Choosing moments to bound the energy of a C₁₃H₁₃ cation with one hexagon in the Hubbard model

The neutral parent is C₁₃H₁₃, with the SMILES [CH2]C(=C)c1ccccc1C(=C)C=C. Its 13 carbons, numbered in that order, have one π orbital each, and the 13 bonds are 1–2–3, 4–5–…–11, 12–13, 2–4, 4–9 and 10–12. The Hamiltonian is H = −t Σ hᵢⱼ + U Σ nᵢ↑nᵢ↓, where hᵢⱼ = Σσ (c†ᵢσ cⱼσ + h.c.) hops along a bond. Here t = 1 and U = 3, so energies are in units of t.

E₀ is the lowest energy of this finite lattice model with 12 π electrons. Which of 10 families of constraints raise a lower bound on it most?

Bounds are rounded outwards (lower ones down, upper ones up), and in the table of candidates, shares between 1.5% and 2% are rounded down. Unless stated otherwise, gaps and percentages come from the printed numbers.

The Hückel levels are ±2.333, ±1.767, ±1.569, ±1, ±0.837, ±0.523 and 0, so 12 free electrons close a shell below a gap of 0.523, at a total of −16.06. With the interaction, the best determinant found, with Sᶻ = 1, gives E₀ ≤ −8.321, and a matrix-product state of bond dimension 200 gives E₀ ≤ −9.660. Their difference, 1.339, serves as the correlation energy.

A ground state makes the matrix ⟨A†B⟩ positive semidefinite for A, B in any list of operators, and has ⟨A†(Σnᵢ − 12)⟩ = 0, so the least ⟨H⟩ under these conditions is a lower bound. The first list has 1, cᵢσ, nᵢ, nᵢ↑nᵢ↓, cᵢ↑cᵢ↓, the spins Sᵢ and their adjoints. Averaging over spin rotations and the symmetry (1↔3) leaves 492 unknown moments, and the bound is −16.057, which up to rounding is no better than dropping the interaction. No state has the optimal moments found. They make atom 2 empty, single and double with probabilities p₀ = 0.000, p₁ = 1.000 and p₂ = 0.000, for which Cauchy–Schwarz limits √(⟨h₁₂⟩² + ⟨h₂₃⟩² + ⟨h₂₄⟩²) to √(8p₁)(√p₀ + √p₂) = 0.00, yet they have √(1.317² + 1.317² + 0.717²) = 2.00.

At atom 2 the equations of motion are
  [c₂↑, H] = −c₁↑ − c₃↑ − c₄↑ + 3n₂↓c₂↑,
  [n₂↓c₂↑, H] = 3n₂↓c₂↑ − (n₂↓c₁↑ − S⁻₂c₁↓ + c†₁↓c₂↑c₂↓) − (n₂↓c₃↑ − S⁻₂c₃↓ + c†₃↓c₂↑c₂↓) − (n₂↓c₄↑ − S⁻₂c₄↓ + c†₄↓c₂↑c₂↓).
They suggest some of these 10 candidates, each taken together with adjoints, spin-rotated images and i ↔ j:
- Hubbard operators: nᵢ↓cᵢ↑ on the 13 atoms
- bond hops: c†ᵢσ cⱼσ′ on the 13 bonds
- bond pairs: cᵢσ cⱼσ′ on the 13 bonds
- spin-dressed electrons: Sᶻᵢcⱼ↑ + S⁻ᵢcⱼ↓ on the 13 bonds
- pair-dressed holes: c†ⱼ↓cᵢ↑cᵢ↓ on the 13 bonds
- exchange operators: Sᵢ·Sⱼ on the 13 bonds
- spin twists: Sᵢ×Sⱼ on the 13 bonds
- distant spin dressings: Sᶻᵢcₖ↑ + S⁻ᵢcₖ↓ on the 17 pairs i, k two bonds apart
- distant pair dressings: c†ₖ↓cᵢ↑cᵢ↓ on the 17 pairs i, k two bonds apart
- two-site density matrices: ρ ⪰ 0 on the 13 bonds

Each round tries every candidate left. The table gives the share of the remaining gap that it closes, and the best is kept. A row ends when its family is kept, and too large means over 3500 moments. Nothing tried in round 4 reaches 2%, so we stop there. Figures for sets whose bounds aren't printed use unrounded values.

candidate | round 1 | round 2 | round 3 | round 4
Hubbard operators | 81%
bond hops | 74% | 5% | 5% | too large
bond pairs | 39% | 0% | 0% | 0%
spin-dressed electrons | 0% | 48%
pair-dressed holes | 48% | 4% | 8% | too large
exchange operators | 0% | 0% | 0.1% | 0.1%
spin twists | 0% | 0% | 1.7% | 0.1%
distant spin dressings | 0% | 29% | 29%
distant pair dressings | 1.8% | 5% | 6% | too large
two-site density matrices | 38% | 3% | 2% | 1%

round | added | moments | largest block | seconds for the kept set | E₀ ≥ | gap/correlation energy
1 | Hubbard operators | 692 | 24 | 0.2 | −10.883 | 91%
2 | spin-dressed electrons | 1428 | 48 | 0.9 | −10.297 | 48%
3 | distant spin dressings | 3033 | 79 | 5.6 | −10.111 | 34%

The spin-dressed electrons work together with the Hubbard operators: they raise the bound by under 0.001 in round 1, but by 0.586 in round 2. Once the Hubbard operators are in, the gain from bond hops falls from 4.753 to 0.064. Leaving one family out of the final set multiplies its gap by 14 (Hubbard operators), 1.92 (spin-dressed electrons) and 1.41 (distant spin dressings).

Here are some uncertified moments of the optima found, beside the symmetry-averaged trial state's. Spin correlations are left out where the energy needn't fix them yet.

moment | round 1 | round 2 | round 3 | trial state
⟨n₁⟩ | 0.938 | 0.912 | 0.909 | 0.965
⟨n₂⟩ | 0.907 | 0.888 | 0.906 | 0.947
⟨n₄⟩ | 0.911 | 0.924 | 0.921 | 0.886
⟨n₅⟩ | 0.926 | 0.931 | 0.933 | 0.955
⟨n₆⟩ | 0.924 | 0.931 | 0.931 | 0.917
⟨n₁↑n₁↓⟩ | 0.037 | 0.046 | 0.048 | 0.063
⟨n₂↑n₂↓⟩ | 0.120 | 0.109 | 0.114 | 0.136
⟨n₄↑n₄↓⟩ | 0.092 | 0.114 | 0.117 | 0.118
⟨n₅↑n₅↓⟩ | 0.087 | 0.100 | 0.105 | 0.129
⟨n₆↑n₆↓⟩ | 0.091 | 0.101 | 0.103 | 0.113
⟨h₁₂⟩ | 1.158 | 1.105 | 1.077 | 1.056
⟨h₂₄⟩ | 0.773 | 0.803 | 0.801 | 0.801
⟨h₄₅⟩ | 1.071 | 1.077 | 1.081 | 1.077
⟨h₄₉⟩ | 0.953 | 0.935 | 0.932 | 0.864
⟨h₅₆⟩ | 1.165 | 1.153 | 1.157 | 1.236
⟨S₁·S₂⟩ | – | −0.283 | −0.248 | −0.270
⟨S₂·S₄⟩ | – | −0.148 | −0.114 | −0.113
⟨S₄·S₅⟩ | – | −0.284 | −0.242 | −0.214
⟨S₄·S₉⟩ | – | −0.207 | −0.158 | −0.111

The mean occupations per one-electron orbital, each rounded on its own, are:

level | round 1 | round 2 | round 3 | trial state
−2.333 | 1.939 | 1.940 | 1.916 | 1.921
−1.767 | 1.898 | 1.887 | 1.877 | 1.883
−1.569 | 1.871 | 1.873 | 1.865 | 1.875
−1.000 | 1.704 | 1.765 | 1.796 | 1.819
−0.837 | 1.619 | 1.662 | 1.662 | 1.725
−0.523 | 1.400 | 1.329 | 1.317 | 1.034
0.000 | 0.873 | 0.790 | 0.832 | 1.000
0.523 | 0.295 | 0.230 | 0.212 | 0.193
0.837 | 0.165 | 0.144 | 0.142 | 0.152
1.000 | 0.131 | 0.137 | 0.132 | 0.131
1.569 | 0.071 | 0.095 | 0.097 | 0.110
1.767 | 0.030 | 0.079 | 0.082 | 0.090
2.333 | 0.002 | 0.068 | 0.071 | 0.068

With the multipliers checked in interval arithmetic, the families kept give −10.111 ≤ E₀ ≤ −9.660. For other values of U, here is the bracket with the first list and Hubbard operators, and the share of it that one more family closes.

U | 1 | 2 | 4 | 8 | 16
E₀ ≤ | −13.138 | −11.192 | −8.473 | −5.870 | −4.168
E₀ ≥ | −13.667 | −12.080 | −9.963 | −7.807 | −6.185
bond hops | 4% | 6% | 5% | 2% | 1%
bond pairs | 0% | 0% | 0% | 0% | 0%
spin-dressed electrons | 30% | 48% | 47% | 46% | 49%
pair-dressed holes | 7% | 6% | 4% | 3% | 2%
exchange operators | 0% | 0% | 0% | 0% | 0%
spin twists | 0% | 0% | 0% | 0% | 0%
distant spin dressings | 21% | 30% | 29% | 28% | 28%
distant pair dressings | 7% | 7% | 4% | 3% | 2%
two-site density matrices | 5% | 3% | 4% | 20% | 48%